Three lower bounds compared for a cosh-type well in four-dimensional hyperbolic space

(a) A particle in four-dimensional hyperbolic space of curvature −1 has H = −∇² + V with V = (1/2) cosh²r − 4 sech²r (ħ²/2m = 1), where r is the distance from a fixed point. E₀ is its lowest energy. Bound E₀ by a solvable potential, by a factorization and by Temple's inequality.
(b) As in (a), with V = (1/2) cosh²r − 12 sech²r.

Bounds are rounded outwards (lower ones down, upper ones up), and energy variances are rounded up. Gaps, percentages and ratios of misses come from the rounded numbers as printed.

(a) The ground state has no node, so work among radial states. Here ∇²ψ = ψ″ + 3ψ′ coth r, with weight sinh³r. Put y = sech²r ∈ (0, 1], so that y′ = −2y tanh r, tanh²r = 1 − y and V = 1/(2y) − 4y.

The Pöschl–Teller potential V₀ = −35y/4 has levels eₙ = 9/4 − (1 − 2n)² for n < 1/2, and a continuum from 9/4. Since
  y(V − V₀ − 3) = 1/2 − 3y + 19y²/4 = (9/2)(y − 1/3)² + y²/4 ≥ 0
min–max gives E₀ ≥ 5/4 + 3 = 17/4.

For real W(r), integrating ‖ψ′ + Wψ‖² by parts gives H = A†A + U, with A = d/dr + W and U = V + div W − W², where div W = W′ + 3W coth r. As A†A ≥ 0, E₀ ≥ inf U, and a number lies under U if the difference can be written with no negative term. With W = (a + by + ky²) tanh r, U = 1/(2y) + 3a − a² + (a² − 2ab + a + b − 4)y + (2ab − 2ak − b² + 3b − k)y² + (2ak + b² − 2bk + 5k)y³ + (2bk − k²)y⁴ + k²y⁵, and inf U is largest near a = 3.48, b = −3.21 and k = 2.26. For W = (7/2 − 10y/3 + 5y²/2) tanh r,
  div W = 21/2 + y/6 − 25y²/2 + 25y³/2 and W² = 49/4 − 427y/12 + 935y²/18 − 815y³/18 + 275y⁴/12 − 25y⁵/4
  U = 1/(2y) − 7/4 + 127y/4 − 580y²/9 + 520y³/9 − 275y⁴/12 + 25y⁵/4
  y(U − 39/8) = 1/2 − 53y/8 + 127y²/4 − 580y³/9 + 520y⁴/9 − 275y⁵/12 + 25y⁶/4 = (y − 1/5)²[(y − 2/3)²[(25/4)(y − 29/30)² + 1243/144] + 16(y − 3/5)² + (61/2025 − y/60)] + 1/90 + 173y/9000 ≥ 0
so E₀ ≥ 39/8 > 4.87.

Let E₁ be the next level in this sector. The Pöschl–Teller potential V₀ = −20y has levels eₙ = 9/4 − (5/2 − 2n)² for n < 5/4, and a continuum from 9/4. Since
  y(V − V₀ − 28/5) = 1/2 − 28y/5 + 16y² = 16(y − 7/40)² + 1/100 ≥ 0
min–max gives E₁ ≥ 2 + 28/5 = 38/5. If E₁ ≥ ρ, then (H − E₀)(H − ρ) ≥ 0, so a state of mean energy η < ρ and variance σ² gives Temple's bounds η − σ²/(ρ − η) ≤ E₀ ≤ η.

For ψ = (1 − y/2)φ with φ = sech⁴r, (H − 5)ψ = (1/(2y) − 37/4 + 55y/2 − 19y²)φ. Averaging over the normalized φ², ⟨yⁿ⁺¹⟩/⟨yⁿ⟩ = (2n + 5)/(2n + 9), so ⟨1/y²⟩ = 35/3, ⟨1/y⟩ = 7/3, ⟨y⟩ = 5/9, ⟨y²⟩ = 35/99, ⟨y³⟩ = 35/143 and ⟨y⁴⟩ = 7/39. Then
  ‖ψ‖² = ⟨1 − y + y²/4⟩ = 1 − 5/9 + 35/396 = 211/396
  (ψ, (H − 5)ψ) = ⟨1/(2y) − 19/2 + 257y/8 − 131y²/4 + 19y³/2⟩ = 7/6 − 19/2 + 1285/72 − 4585/396 + 665/286 = 895/3432
  ‖(H − 5)ψ‖² = ⟨1/(4y²) − 37/(4y) + 1809/16 − 2111y/4 + 4431y²/4 − 1045y³ + 361y⁴⟩ = 35/12 − 259/12 + 1809/16 − 10555/36 + 51695/132 − 3325/13 + 2527/39 = 38215/20592
so η = 5 + (895/3432)/(211/396) = 30115/5486 and σ² = (38215/20592)/(211/396) − (2685/5486)² < 3.25. Thus E₀ ≥ 30115/5486 − 3.25/(38/5 − 30115/5486) > 3.94.

So 4.87 ≤ E₀ ≤ 5.49, a gap of 7.1% of the zero-point energy (8.71). Numerically (uncertified) E₀ ≈ 5.213. On the same scale the lower bounds 4.25, 4.87 and 3.94 miss it by 11%, 3.9% and 15%, and the upper by 3.2%. Here the factorization comes 0.963/0.343 ≈ 2.8 times closer than the solvable potential.

(b) Put y = sech²r ∈ (0, 1], so that y′ = −2y tanh r, tanh²r = 1 − y and V = 1/(2y) − 12y.

The Pöschl–Teller potential V₀ = −130y/9 has levels eₙ = 9/4 − (11/6 − 2n)² for n < 11/12, and a continuum from 9/4. Since
  y(V − V₀ − 11/5) = 1/2 − 11y/5 + 22y²/9 = (22/9)(y − 9/20)² + 1/200 ≥ 0
min–max gives E₀ ≥ −10/9 + 11/5 = 49/45.

With W = (a + by + ky²) tanh r, U = 1/(2y) + 3a − a² + (a² − 2ab + a + b − 12)y + (2ab − 2ak − b² + 3b − k)y² + (2ak + b² − 2bk + 5k)y³ + (2bk − k²)y⁴ + k²y⁵, and inf U is largest near a = 3.93, b = −1.55 and k = 0.954. For W = (4 − 9y/5 + 6y²/5) tanh r,
  div W = 12 + 11y/5 − 33y²/5 + 6y³ and W² = 16 − 152y/5 + 681y²/25 − 429y³/25 + 144y⁴/25 − 36y⁵/25
  U = 1/(2y) − 4 + 103y/5 − 846y²/25 + 579y³/25 − 144y⁴/25 + 36y⁵/25
  y(U − 4/3) = 1/2 − 16y/3 + 103y²/5 − 846y³/25 + 579y⁴/25 − 144y⁵/25 + 36y⁶/25 = (y − 1/4)²[(y − 3/4)²[(36/25)(y − 1)² + 299/50] + 8(y − 21/32)² + 129/3200] + (1/32)(y − 97/120)² + 401/460800 ≥ 0
so E₀ ≥ 4/3 > 1.333.

The Pöschl–Teller potential V₀ = −30y has levels eₙ = 9/4 − (7/2 − 2n)² for n < 7/4, and a continuum from 9/4. Since
  y(V − V₀ − 6) = 1/2 − 6y + 18y² = 18(y − 1/6)² ≥ 0
min–max gives E₁ ≥ 6.

For ψ = (1 − y/2)φ with φ = (sech r)^(9/2), (H − 2)ψ = (1/(2y) − 9 + 201y/8 − 147y²/8)φ. Averaging over the normalized φ², ⟨yⁿ⁺¹⟩/⟨yⁿ⟩ = (n + 3)/(n + 5), so ⟨1/y²⟩ = 6, ⟨1/y⟩ = 2, ⟨y⟩ = 3/5, ⟨y²⟩ = 2/5, ⟨y³⟩ = 2/7 and ⟨y⁴⟩ = 3/14. Then
  ‖ψ‖² = ⟨1 − y + y²/4⟩ = 1 − 3/5 + 1/10 = 1/2
  (ψ, (H − 2)ψ) = ⟨1/(2y) − 37/4 + 237y/8 − 495y²/16 + 147y³/16⟩ = 1 − 37/4 + 711/40 − 99/8 + 21/8 = −9/40
  ‖(H − 2)ψ‖² = ⟨1/(4y²) − 9/y + 849/8 − 3765y/8 + 61569y²/64 − 29547y³/32 + 21609y⁴/64⟩ = 3/2 − 18 + 849/8 − 2259/8 + 61569/160 − 4221/16 + 9261/128 = 381/640
so η = 2 + (−9/40)/(1/2) = 31/20 and σ² = (381/640)/(1/2) − (9/20)² = 1581/1600. Thus E₀ ≥ 31/20 − (1581/1600)/(6 − 31/20) = 1891/1424 > 1.327.

So 1.333 ≤ E₀ ≤ 1.550, a gap of 1.7% of the zero-point energy (13.0). Numerically (uncertified) E₀ ≈ 1.4822. On the same scale the lower bounds 1.088, 1.333 and 1.327 miss it by 3.0%, 1.1% and 1.2%, and the upper by 0.52%.